Charge transfer with three strictly correlated electrons on 9 sites of a square lattice

A finite lattice model has three electrons, at most one per site. The sites are A (2,0), B (2,1), C (2,2), D (3,2), E (0,3), F (1,3), G (2,3), H (3,3), J (2,4):

      A
      B
      C D
  E F G H
      J

The softened Coulomb pair energy 120/√(r² + 1) is rounded to w = 85, 69, 54, 49, 40, 38, 36, 32, 29 at squared distances r² = 1, 2, 4, 5, 8, 9, 10, 13, 16. For 0 ≤ x ≤ 0.7 the mean occupations are ρ = A 0.2, B 0.2, C 0.1 + x, D 0.1 + x, E 1 − x, F 0.7 − x, G 0.3, H 0.2, J 0.2. A plan is a mixture of configurations (lists of occupied sites) with these means, and V(x) is the least mean repulsion of any plan.

The pair energies are
   B  C  D  E  F  G  H  J
A 85 54 49 32 36 38 36 29
B    85 69 40 49 54 49 38
C       85 49 69 85 69 54
D          36 49 69 85 49
E             85 54 38 49
F                85 54 69
G                   85 85
H                      69

Lower bounds. For a potential u on the sites, let c be the least of repulsion minus summed u over the 84 configurations. Averaging over a plan gives V(x) ≥ c + Σ u_i ρ_i(x), a line of slope u_C + u_D − u_E − u_F. Each u below is optimal at the stated x, and a configuration that attains c is in brackets.
1. At x = 0, u = (0, 24, 49, 20, 71, 100, 74, 27, 53) has c = 124 − 145 = −21 (AEG) and Σuρ = 190.9 − 102x, so V ≥ 169.9 − 102x.
2. At x = 0.7, u = (3, 39, 86, 65, 0, 33, 69, 51, 18) has c = 177 − 158 = 19 (ACG) and Σuρ = 81.1 + 118x, so V ≥ 100.1 + 118x.
3. Lines 1 and 2 cross at x ≈ 0.32, where u = (0, 32, 68, 43, 36, 68, 57, 29, 25) has c = 159 − 136 = 23 (ACF) and Σuρ = 129 + 7x, so V ≥ 152 + 7x.
4. Lines 1 and 3 cross at x ≈ 0.16, where u = (0, 24, 64, 31, 51, 86, 71, 38, 35) has c = 124 − 122 = 2 (AEG) and Σuρ = 161.4 − 42x, so V ≥ 163.4 − 42x.
5. Lines 2 and 3 cross at x ≈ 0.47, where u = (0, 40, 77, 51, 8, 41, 66, 37, 26) has c = 177 − 143 = 34 (ACG) and Σuρ = 89.9 + 79x, so V ≥ 123.9 + 79x.
6. Lines 1 and 4 cross at x ≈ 0.11, where u = (0, 24, 55, 22, 51, 86, 62, 29, 35) has c = 124 − 113 = 11 (AEG) and Σuρ = 155.1 − 60x, so V ≥ 166.1 − 60x.
7. Lines 3 and 4 cross at x ≈ 0.23, where u = (0, 26, 66, 37, 40, 76, 65, 33, 29) has c = 159 − 142 = 17 (ACF) and Σuρ = 140.6 − 13x, so V ≥ 157.6 − 13x.
8. Lines 3 and 5 cross at x ≈ 0.39, where u = (0, 32, 68, 43, 15, 47, 57, 29, 25) has c = 159 − 115 = 44 (ACF) and Σuρ = 93.3 + 49x, so V ≥ 137.3 + 49x.
9. Lines 2 and 5 cross at x ≈ 0.61, where u = (3, 39, 76, 55, 0, 33, 59, 41, 18) has c = 177 − 138 = 39 (ACG) and Σuρ = 74.1 + 98x, so V ≥ 113.1 + 98x.
10. Lines 1 and 6 cross at x ≈ 0.09, where u = (0, 24, 53, 20, 67, 100, 74, 27, 49) has c = 124 − 141 = −17 (AEG) and Σuρ = 186.5 − 94x, so V ≥ 169.5 − 94x.
11. Lines 3 and 7 cross at x = 0.28, where u = (0, 26, 62, 37, 36, 68, 57, 29, 25) has c = 159 − 130 = 29 (ACF) and Σuρ = 126.6 − 5x, so V ≥ 155.6 − 5x.
12. Lines 5 and 8 cross at x ≈ 0.45, where u = (0, 33, 70, 44, 15, 48, 59, 30, 26) has c = 159 − 118 = 41 (ACF) and Σuρ = 95.5 + 51x, so V ≥ 136.5 + 51x.
13. Lines 5 and 9 cross at x ≈ 0.57, where u = (0, 36, 72, 51, 3, 35, 61, 37, 21) has c = 177 − 133 = 44 (ACG) and Σuρ = 76.9 + 85x, so V ≥ 120.9 + 85x.

Upper bounds. At both ends, and wherever the highest line changes, a plan attains it:
x = 0: 0.2 AEG + 0.2 BEF + 0.2 EFH + 0.1 CEJ + 0.1 DEF + 0.1 EFG + 0.1 EFJ costs 0.2·124 + 0.2·174 + 0.2·177 + 0.1·152 + 0.1·170 + 0.1·224 + 0.1·203 = 169.9.
Lines 1 and 10, x = 0.4/8 = 0.05: 0.2 AEG + 0.2 EFH + 0.15 BEF + 0.15 CEJ + 0.15 DEF + 0.1 EFG + 0.05 BFJ costs 0.2·124 + 0.2·177 + 0.15·174 + 0.15·152 + 0.15·170 + 0.1·224 + 0.05·156 = 164.8.
Lines 10 and 6, x = 3.4/34 = 0.1: 0.2 AEG + 0.2 DEF + 0.2 EFH + 0.1 BEG + 0.1 BFJ + 0.1 CEF + 0.1 CEJ costs 0.2·124 + 0.2·170 + 0.2·177 + 0.1·148 + 0.1·156 + 0.1·203 + 0.1·152 = 160.1.
Lines 6 and 4, x = 2.7/18 = 0.15: 0.25 DEF + 0.2 BEG + 0.2 CEJ + 0.1 AFH + 0.1 EFH + 0.05 AEG + 0.05 AFG + 0.05 CEF costs 0.25·170 + 0.2·148 + 0.2·152 + 0.1·126 + 0.1·177 + 0.05·124 + 0.05·159 + 0.05·203 = 157.1.
Lines 4 and 7, x = 5.8/29 = 0.2: 0.3 DEF + 0.2 AFH + 0.2 BEG + 0.2 CEJ + 0.1 CEG costs 0.3·170 + 0.2·126 + 0.2·148 + 0.2·152 + 0.1·188 = 155.
Lines 7 and 11, x = 2/8 = 0.25: 0.2 CEJ + 0.2 DEF + 0.15 BEG + 0.15 DEG + 0.1 ACF + 0.1 AFH + 0.05 BFH + 0.05 CEH costs 0.2·152 + 0.2·170 + 0.15·148 + 0.15·159 + 0.1·159 + 0.1·126 + 0.05·152 + 0.05·156 = 154.35.
Lines 11 and 3, x = 3.6/12 = 0.3: 0.2 CEJ + 0.2 DEG + 0.1 ACF + 0.1 ADF + 0.1 BEG + 0.1 BFH + 0.1 CEH + 0.1 DEF costs 0.2·152 + 0.2·159 + 0.1·159 + 0.1·134 + 0.1·148 + 0.1·152 + 0.1·156 + 0.1·170 = 154.1.
Lines 3 and 8, x = 14.7/42 = 0.35: 0.25 DEG + 0.2 CEJ + 0.15 BFH + 0.1 ACF + 0.1 ADF + 0.1 CDE + 0.05 BEG + 0.05 CEH costs 0.25·159 + 0.2·152 + 0.15·152 + 0.1·159 + 0.1·134 + 0.1·170 + 0.05·148 + 0.05·156 = 154.45.
Lines 8 and 12, x = 0.8/2 = 0.4: 0.3 DEG + 0.2 BFH + 0.2 CDE + 0.1 ACF + 0.1 ACJ + 0.1 CEJ costs 0.3·159 + 0.2·152 + 0.2·170 + 0.1·159 + 0.1·137 + 0.1·152 = 156.9.
Lines 12 and 5, x = 12.6/28 = 0.45: 0.25 DEG + 0.2 ACJ + 0.2 CDE + 0.15 BFH + 0.1 CDF + 0.05 BEG + 0.05 CEH costs 0.25·159 + 0.2·137 + 0.2·170 + 0.15·152 + 0.1·203 + 0.05·148 + 0.05·156 = 159.45.
Lines 5 and 13, x = 3/6 = 0.5: 0.3 CDE + 0.2 BFH + 0.2 DEG + 0.1 ACG + 0.1 ACJ + 0.1 CDJ costs 0.3·170 + 0.2·152 + 0.2·159 + 0.1·177 + 0.1·137 + 0.1·188 = 163.4.
Lines 13 and 9, x = 7.8/13 = 0.6: 0.3 CDE + 0.2 CDJ + 0.1 ACG + 0.1 ADG + 0.1 BDG + 0.1 BFH + 0.1 CEH costs 0.3·170 + 0.2·188 + 0.1·177 + 0.1·156 + 0.1·192 + 0.1·152 + 0.1·156 = 171.9.
Lines 9 and 2, x = 13/20 = 0.65: 0.25 CDE + 0.2 BDG + 0.2 CDJ + 0.1 ACH + 0.1 CEH + 0.05 ACG + 0.05 ADG + 0.05 CDF costs 0.25·170 + 0.2·192 + 0.2·188 + 0.1·159 + 0.1·156 + 0.05·177 + 0.05·156 + 0.05·203 = 176.8.
x = 0.7: 0.3 CDE + 0.2 ACH + 0.2 BDG + 0.2 CDJ + 0.1 CDG costs 0.3·170 + 0.2·159 + 0.2·192 + 0.2·188 + 0.1·239 = 182.7.
Mixing neighbouring plans attains it in between, so V is exact throughout. Its greatest sag below its end-to-end chord is 21.85, and relative to that the largest gap was 76% with 2 lines, 25% with 3 or 4, 7.7% with 5 to 7, 3.6% with 8 and 1.9% with 9 to 12.

At a kink two potentials are optimal, so their difference stops a combination of counts n from fluctuating:
x | slope | in every optimal plan
0.05 | −102 → −94 | n(C) − n(EJ) = −1
0.1 | −94 → −60 | 9n(E) + 8n(FJ) + 7n(G) + n(AB) = 17, and also n(EFGJ) = 2
0.15 | −60 → −42 | n(CDGH) = 1
0.2 | −42 → −13 | 12n(D) + 8n(BC) + 6n(A) + n(H) − 4n(F) − 5n(E) = 3, and also n(AE) = 1
0.25 | −13 → −5 | n(ABD) − n(FG) = 0
0.3 | −5 → 7 | n(BCD) = 1
0.35 | 7 → 49 | n(EF) = 1
0.4 | 49 → 51 | n(CG) − n(AE) = 0
0.45 | 51 → 79 | 2n(EF) + n(AJ) = 2
0.5 | 79 → 85 | 5n(ADH) + n(B) − n(F) = 5, and also n(ADH) = 1
0.6 | 85 → 98 | 7n(EJ) + 6n(FG) + n(AB) = 7, and also n(ABEJ) = 1
0.65 | 98 → 118 | n(CDGH) = 2
For any bias b between 7 and 49, V(x) − bx is least at x = 0.35.